Bottom of the lowest band, from local energies, in a rhombohedral lattice with space group R3̄c

A particle in the infinite continuum has H = −∇² + V, where

V = 0.8 C₁ − 0.8 C₂
C₁ = cos(x − 2z) + cos(y + 2z) + cos(x − y + 2z)
C₂ = [sin(2x − y) − sin(x − 2y) − sin(x + y)] sin 3z

The coordinates are the phases bᵢ·r of the conventional cell's reciprocal basis, so ∇² = ∂x² + ∂x∂y + ∂y² + 0.1∂z², with energies in units of ħ²b₁²/2m. Reciprocal vectors G = (h, j, l) have integer entries with j + l − h divisible by 3, and |G|² = h² + hj + j² + 0.1l². Bound the least energy E₀, which is measured from V's mean.

Bounds are rounded outwards (lower ones down, upper ones up). Percentages come from the printed numbers.

Term by term V ≥ −(0.8×3 + 0.8×3) = −4.8, and subdividing the cell proves V ≥ v = −2.41. To improve on E₀ ≥ −2.41, write H = (∇ + ∇S)†·(∇ + ∇S) + ε, with S real and periodic. Here ε = V + ∇²S − |∇S|² is the local energy of exp(−S). The first term is nonnegative and annihilates exp(−S), so min ε ≤ E₀ ≤ max ε (Barta).

Build S from C₁ and C₂. Each symmetrized wave C below has −∇²C = tC, so its coefficient in ∇Cᵢ·∇Cⱼ is that in CᵢCⱼ times (tᵢ + tⱼ − t)/2.

wave | t | size at most
C₁ | 1.4 | 3
C₂ | 3.9 | 3
C₃ = cos(x + 4z) + cos(y − 4z) + cos(x − y − 4z) | 2.6 | 3
C₄ = cos(2x − y) + cos(x − 2y) + cos(x + y) | 3 | 3
C₅ = cos 6z | 3.6 | 1
C₆ = cos(2x − 4z) + cos(2y + 4z) + cos(2x − 2y + 4z) | 5.6 | 3
C₇ = [cos(2x − y) + cos(x − 2y) + cos(x + y)] cos 6z | 6.6 | 3
C₈ = cos(3x − 2y − z) − cos(3x − y + z) − cos(2x − 3y − z) + cos(2x + y + z) + cos(x − 3y + z) − cos(x + 2y − z) | 7.1 | 6
C₉ = cos 3x + cos 3y + cos(3x − 3y) | 9 | 3
C₁₀ = cos(3x − 2y + 5z) − cos(3x − y − 5z) − cos(2x − 3y + 5z) + cos(2x + y − 5z) + cos(x − 3y − 5z) − cos(x + 2y + 5z) | 9.5 | 6
C₁₁ = cos(4x − 2y) + cos(2x − 4y) + cos(2x + 2y) | 12 | 3
C₁₂ = cos(3x + 6z) + cos(3y − 6z) + cos(3x − 3y − 6z) | 12.6 | 3
C₁₃ = cos(3x − 6z) + cos(3y + 6z) + cos(3x − 3y + 6z) | 12.6 | 3
C₁₄ = [cos(4x − 2y) + cos(2x − 4y) + cos(2x + 2y)] cos 6z | 15.6 | 3

C₁² = 3/2 + C₃ + C₄ + (1/2) C₆, so |∇C₁|² = 21/10 + (1/10) C₃ − (1/10) C₄ − (7/10) C₆
C₁C₂ = (1/4) C₈ − (1/4) C₁₀, so ∇C₁·∇C₂ = −(9/40) C₈ + (21/40) C₁₀
C₂² = 3/4 − (1/2) C₄ − (3/4) C₅ + (1/2) C₇ + (1/2) C₉ − (1/4) C₁₁ − (1/4) C₁₂ − (1/4) C₁₃ + (1/4) C₁₄, so |∇C₂|² = 117/40 − (6/5) C₄ − (63/40) C₅ + (3/10) C₇ − (3/10) C₉ + (21/40) C₁₁ + (3/5) C₁₂ + (3/5) C₁₃ − (39/40) C₁₄

For S = s₁C₁ + s₂C₂, ε has mean −2.1 s₁² − 2.925 s₂², and its terms include C₁ times 0.8 − 1.4 s₁ and C₂ times −0.8 − 3.9 s₂.

The coefficients 4/7 and −8/39 would make ∇²S cancel V. Tuned for a term-by-term estimate, S = 0.25 C₁ − 0.2 C₂ gives
ε = −0.24825 + 0.45 C₁ − 0.02 C₂ − 0.00625 C₃ + 0.05425 C₄ + 0.063 C₅ + 0.04375 C₆ − 0.012 C₇ − 0.0225 C₈ + 0.012 C₉ + 0.0525 C₁₀ − 0.021 C₁₁ − 0.024 C₁₂ − 0.024 C₁₃ + 0.039 C₁₄.
The waves add up to at most 2.6318 in size, so E₀ ≥ −2.881, which is no better than v.

Tuned for the true minimum, S = 0.35 C₁ − 0.14 C₂ gives
ε = −0.31458 + 0.31 C₁ − 0.254 C₂ − 0.01225 C₃ + 0.03577 C₄ + 0.03087 C₅ + 0.08575 C₆ − 0.00588 C₇ − 0.02205 C₈ + 0.00588 C₉ + 0.05145 C₁₀ − 0.01029 C₁₁ − 0.01176 C₁₂ − 0.01176 C₁₃ + 0.01911 C₁₄.
At (0, π/2, π/2), ε ≈ −0.950, and subdivision proves −1.023 ≤ ε ≤ 0.94 everywhere.

Since min ε is concave in S, it can be maximized numerically, and then proved by subdivision. The listed waves join S in order of their terms' sizes in the last ε above. The shortfall is measured from the upper end of −0.6820 ≤ E₀ ≤ −0.6819, which Ritz's method and a Schur complement give in 555 fully symmetric functions (the ground state is positive, so it has that symmetry).

waves in S | rounded coefficients of C₁, C₂ | E₀ ≥ | relative shortfall | time
C₁ and C₂ | 0.35, −0.14 | −1.016 | 49% | 1.4 s
+ C₆, C₁₀ | 0.44, −0.17 | −0.885 | 30% | 1.4 s
+ C₄, C₈, C₁₄ | 0.45, −0.18 | −0.831 | 22% | 0.7 s
+ C₃, C₅, C₇, C₉, C₁₁, C₁₂, C₁₃ | 0.45, −0.18 | −0.753 | 10% | 0.8 s

The dual of the first row minimizes the energy over densities subject only to the uncertainty relation ⟨−∇²⟩ ≥ (49/100) ⟨C₁⟩²/⟨21/10 + (1/10) C₃ − (1/10) C₄ − (7/10) C₆⟩ and those for other mixtures of C₁ and C₂. These means are uncertified:

mean of | relaxed density | ground state
C₁ | −1.5 | −1.3
C₂ | 0.40 | 0.19
−∇² | 0.47 | 0.51

Second-order perturbation theory gives −0.8²×(3/2)/1.4 − 0.8²×(3/4)/3.9 ≈ −0.8088, which is provably too low, by about 19% of |E₀|.